Choosing moments to bound the energy of borole in the Hubbard model

The molecule is C₄H₅B, with the SMILES B1C=CC=C1. Its five heavy atoms, numbered in that order, have one π orbital each, and the five bonds are 1–2–3–4–5 and 1–5. The Hamiltonian is H = −t Σ hᵢⱼ + Σ εᵢnᵢ + U Σ nᵢ↑nᵢ↓, where hᵢⱼ = Σσ (c†ᵢσ cⱼσ + h.c.) hops along a bond. Here t = 1 and U = 4, so energies are in units of t. The site energy εᵢ is 3 on boron 1, and 0 elsewhere.

E₀ is the lowest energy of this finite lattice model with four π electrons. Which of 10 families of constraints raise a lower bound on it most cheaply?

Bounds are rounded outwards (lower ones down, upper ones up). Unless stated otherwise, gaps and percentages come from the printed numbers.

The Hückel levels are −1.752, −0.618, 0.159, 1.618 and 3.593, so four free electrons close a shell below a gap of 0.777, at a total of −4.74. With the interaction, the best determinant found, which breaks spin symmetry with |n↑ − n↓| up to 0.81, gives E₀ ≤ −2.00646, and a numerical eigenvector of spin 0 over 100 determinants gives E₀ ≤ −2.42133. Their difference, 0.41487, serves as the correlation energy.

A ground state makes the matrix ⟨A†B⟩ positive semidefinite for A, B in any list of operators, and has ⟨A†(Σnᵢ − 4)⟩ = 0, so the least ⟨H⟩ under these conditions is a lower bound. The first list has 1, cᵢσ, nᵢ, nᵢ↑nᵢ↓, cᵢ↑cᵢ↓, the spins Sᵢ and their adjoints. Averaging over spin rotations and the symmetry (2↔5, 3↔4) leaves 46 unknown moments, and the bound is −4.72512. No state has the optimal moments found. They make atom 2 empty, single and double with probabilities p₀ = 0.000, p₁ = 1.000 and p₂ = 0.000, for which Cauchy–Schwarz limits √(⟨h₁₂⟩² + ⟨h₂₃⟩²) to √(8p₁)(√p₀ + √p₂) = 0.00, yet they have √(0.267² + 1.835²) = 1.85.

At atom 1 the equations of motion are
  [c₁↑, H] = 3c₁↑ − c₂↑ − c₅↑ + 4n₁↓c₁↑,
  [n₁↓c₁↑, H] = 7n₁↓c₁↑ − (n₁↓c₂↑ − S⁻₁c₂↓ + c†₂↓c₁↑c₁↓) − (n₁↓c₅↑ − S⁻₁c₅↓ + c†₅↓c₁↑c₁↓).
They suggest some of these 10 candidates, each taken together with adjoints, spin-rotated images and i ↔ j:
- Hubbard operators: nᵢ↓cᵢ↑ on the 5 atoms
- bond hops: c†ᵢσ cⱼσ′ on the 5 bonds
- bond pairs: cᵢσ cⱼσ′ on the 5 bonds
- spin-dressed electrons: Sᶻᵢcⱼ↑ + S⁻ᵢcⱼ↓ on the 5 bonds
- charge-dressed electrons: nᵢcⱼ↑ on the 5 bonds
- spin twists: Sᵢ×Sⱼ on the 5 bonds
- assisted hops: Σσ (nᵢ,−σ − ½)c†ᵢσ cⱼσ on the 5 bonds
- distant spin dressings: Sᶻᵢcₖ↑ + S⁻ᵢcₖ↓ on the 5 pairs i, k two bonds apart
- three-site operators: the spin-½ parts of c†cc, one factor per atom, on the 5 connected triples
- three-site density matrices: ρ ⪰ 0 on the 5 connected triples

Each round tries every candidate left. The table gives the share of the remaining gap that it closes, and in brackets the moments that it adds. Of those that close at least 2% and a third of the round's largest share, the best per added moment is kept. A row ends when its family is kept. We stop after five rounds. Figures for sets whose bounds aren't printed use unrounded values.

candidate | round 1 | round 2 | round 3 | round 4 | round 5
Hubbard operators | 81% (16)
bond hops | 74% (50) | 15% (45) | 14% (37) | 5% (26) | 3% (18)
bond pairs | 56% (25) | <0.1% (20) | 0% (17) | 0% (17) | 0% (14)
spin-dressed electrons | 0% (43) | 79% (50)
charge-dressed electrons | 59% (43) | 26% (50) | 15% (72) | 32% (77)
spin twists | 0% (6) | 0% (6) | 17% (6) | 0% (6) | 0% (6)
assisted hops | 60% (90) | 11% (79) | 1% (79) | 3% (79) | 0.1% (61)
distant spin dressings | 0% (43) | 46% (50) | 65% (60)
three-site operators | <0.1% (164) | 18% (202) | 73% (256) | 89% (260) | 96% (224)
three-site density matrices | 86% (194) | 81% (178) | 69% (149) | 44% (139) | 48% (113)

round | added | moments | largest block | seconds for the kept set | E₀ ≥ | gap/correlation energy
1 | Hubbard operators | 62 | 6 | 0.05 | −2.86050 | 106%
2 | spin-dressed electrons | 112 | 11 | 0.1 | −2.51305 | 22%
3 | distant spin dressings | 172 | 16 | 0.2 | −2.45301 | 7.6%
4 | charge-dressed electrons | 249 | 21 | 0.4 | −2.44294 | 5.2%
5 | three-site operators | 473 | 36 | 1.6 | −2.42224 | 0.22%

The spin-dressed electrons work together with the Hubbard operators: they raise the bound by under 0.001 in round 1, but by 0.34745 in round 2. Once the Hubbard operators are in, the gain from three-site density matrices falls from 1.974 to 0.355. Leaving one family out of the final set multiplies its gap by 64 (Hubbard operators), 53 (spin-dressed electrons), 7.4 (distant spin dressings), 3.9 (charge-dressed electrons) and 24 (three-site operators).

Here are some uncertified moments of the optima found, beside the symmetry-averaged trial state's. Spin correlations are left out where the energy needn't fix them yet.

moment | round 1 | round 2 | round 5 | trial state
⟨n₁⟩ | 0.242 | 0.147 | 0.122 | 0.122
⟨n₂⟩ | 0.946 | 0.962 | 0.968 | 0.968
⟨n₃⟩ | 0.933 | 0.965 | 0.971 | 0.971
⟨n₁↑n₁↓⟩ | 0.001 | 0.001 | 0.002 | 0.002
⟨n₂↑n₂↓⟩ | 0.044 | 0.068 | 0.072 | 0.072
⟨n₃↑n₃↓⟩ | 0.065 | 0.073 | 0.076 | 0.076
⟨h₁₂⟩ | 0.663 | 0.504 | 0.465 | 0.463
⟨h₂₃⟩ | 1.087 | 1.195 | 1.236 | 1.238
⟨h₃₄⟩ | 0.956 | 0.690 | 0.574 | 0.571
⟨S₁·S₂⟩ | – | −0.027 | −0.018 | −0.018
⟨S₂·S₃⟩ | – | −0.528 | −0.534 | −0.536
⟨S₃·S₄⟩ | – | −0.251 | −0.166 | −0.164

The mean occupations per one-electron orbital, each rounded on its own, are:

level | round 1 | round 2 | round 5 | trial state
−1.752 | 1.845 | 1.816 | 1.791 | 1.791
−0.618 | 1.294 | 1.459 | 1.509 | 1.512
0.159 | 0.762 | 0.527 | 0.474 | 0.472
1.618 | 0.087 | 0.184 | 0.215 | 0.215
3.593 | 0.012 | 0.015 | 0.011 | 0.011

With the multipliers checked in interval arithmetic, the families kept give −2.42224 ≤ E₀ ≤ −2.42133.